Moment bounds for a linear bridge between formally e_g¹ and e_g³ ions

The cluster has five orbitals and six electrons, with model parameters in eV:
- ion A: orbitals z² and x²−y² at ε = 1.5, with z² raised by 1; U = 3, J = 0.5
- ligand L: orbital z at ε = 0; no interaction
- ion B: orbitals z² and x²−y² at ε = −2.5, with z² raised by 1; U = 3, J = 0.5
Each atom has Σ εᵢnᵢ + U Σ nᵢ↑nᵢ↓, plus Kanamori's (U − 5J/2)nᵢnⱼ − 2J Sᵢ·Sⱼ + J(c†ᵢ↑c†ᵢ↓cⱼ↓cⱼ↑ + h.c.) for each pair of its orbitals. The hopping −t Σσ (c†ᵢσ cⱼσ + h.c.) has t = 1 for A(z²)–L(z) and B(z²)–L(z).

E(S) is this finite model's lowest energy with total spin S, measured from 1.5 eV, the rounded minimum without hopping. Do high-degree operators on single atoms or bilinears between atoms give the better lower bound?

Bounds are rounded outwards (lower ones down, upper ones up). Gaps and percentages come from the printed numbers, and those marked ≤ are rounded up.

Writing n(s) for n electrons with spin s, the interacting atoms have these lowest energies at and near their fillings:
- A: 0(0) at 0; 1(1/2) at 1.5; 2(0) at 5.882; 2(1) at 5.5
- B: 2(0) at −2.118; 2(1) at −2.5; 3(1/2) at 0; 4(0) at 5

Without hopping, a lowest state has 1(1/2) on A, 2(0) on L and 3(1/2) on B, at 1.5. With it, numerical eigenvectors give E(0) ≤ −0.63080, E(1) ≤ −0.64986 and E(2) ≤ 1.1158. For certified lower bounds we minimize ⟨H⟩ over symmetric moments that make ⟨X†Y⟩ positive semidefinite for X and Y in one list for the whole cluster, in a state annihilated by Σnᵢ − 6, by the total Sᶻ − S and S⁺, and by operators that lead to an impossible sector. The list always has 1, c, c† and the bilinears within each atom.

One route adds the bilinears between atoms, which gives the D, Q and G conditions. The other makes each interacting atom's density matrix positive, and adds the spin-½ parts of its cubic operators c†cc and quintic ones c†c†ccc, with adjoints, in which just one orbital, a hopping one, appears an odd number of times. For example, with A's orbitals numbered in order, the commutator of c₁↑ with that atom's energy is 2.5c₁↑ + 3n₁↓c₁↑ + 1.5n₂↑c₁↑ + 2n₂↓c₁↑ − 0.5S⁻₂c₁↓ + 0.5c†₁↓c₂↓c₂↑. Spin dressing adds Sᶻc↑ + S⁻c↓, with an ion's spin and another atom's hopping electron.

constraints | moments for each S | seconds | E(0) ≥ | E(1) ≥ | gap/|E(1)|
atomic density matrices | 49, 91 | 0.1 | −0.789 | −0.773 | 19%
those + cubic | 81, 155 | 0.3 | −0.7125 | −0.6510 | 0.18%
those + cubic + quintic | 145, 283 | 0.5 | −0.7125 | −0.6510 | 0.18%
DQG | 76, 165 | 0.2 | −0.63131 | −0.64987 | ≤0.01%
DQG + atomic density matrices | 82, 175 | 0.5 | −0.63111 | −0.64987 | ≤0.01%
both routes | 162, 335 | 0.5 | −0.63095 | −0.64987 | ≤0.01%
both + spin dressing | 200, 421 | 0.8 | −0.63087 | −0.64987 | ≤0.01%

For the triplet, which hopping takes down to −0.650 eV, DQG ends within 0.01 meV, while the atomic route leaves 1.14 meV. The trial states put the singlet 19.06 meV above the triplet, and the table proves at least 18.99 meV. These are some uncertified optimal moments for S = 1, each rounded on its own, where a hop is Σσ (c†c + h.c.).

mean of | first row | with cubic | DQG | last row | trial state, symmetrized
electrons in A(z²) | 0.181 | 0.115 | 0.113 | 0.113 | 0.113
electrons in A(x²−y²) | 1.000 | 1.000 | 1.000 | 1.000 | 1.000
electrons in L(z) | 1.821 | 1.867 | 1.868 | 1.868 | 1.868
electrons in B(z²) | 1.000 | 1.019 | 1.019 | 1.019 | 1.019
electrons in B(x²−y²) | 1.998 | 1.999 | 2.000 | 2.000 | 2.000
spin squared on A | 0.953 | 0.860 | 0.859 | 0.859 | 0.859
spin squared on B | 0.752 | 0.717 | 0.717 | 0.717 | 0.717
hop A(z²)–L(z) | 0.878 | 0.850 | 0.848 | 0.848 | 0.848
hop L(z)–B(z²) | 0.626 | 0.409 | 0.407 | 0.407 | 0.407
spin product of A and B | 0.181 | 0.237 | 0.251 | 0.251 | 0.251

Scaling every hopping changes the comparison as follows.

S | factor | E(S) ≤ | with cubic | gap | DQG | gap
0 | 0.25 | −0.041977 | −0.0452 | 7.7% | −0.041982 | ≤0.02%
0 | 0.5 | −0.16553 | −0.1810 | 9.3% | −0.16559 | 0.036%
0 | 2 | −2.2201 | −2.542 | 14% | −2.2220 | 0.086%
0 | 4 | −6.8048 | −7.429 | 9.2% | −6.8074 | 0.038%
1 | 0.25 | −0.042074 | −0.042076 | ≤0.01% | −0.042075 | ≤0.01%
1 | 0.5 | −0.16700 | −0.16705 | 0.030% | −0.16701 | ≤0.01%
1 | 2 | −2.36154 | −2.3721 | 0.45% | −2.36156 | ≤0.01%
1 | 4 | −7.16237 | −7.1854 | 0.32% | −7.16238 | ≤0.01%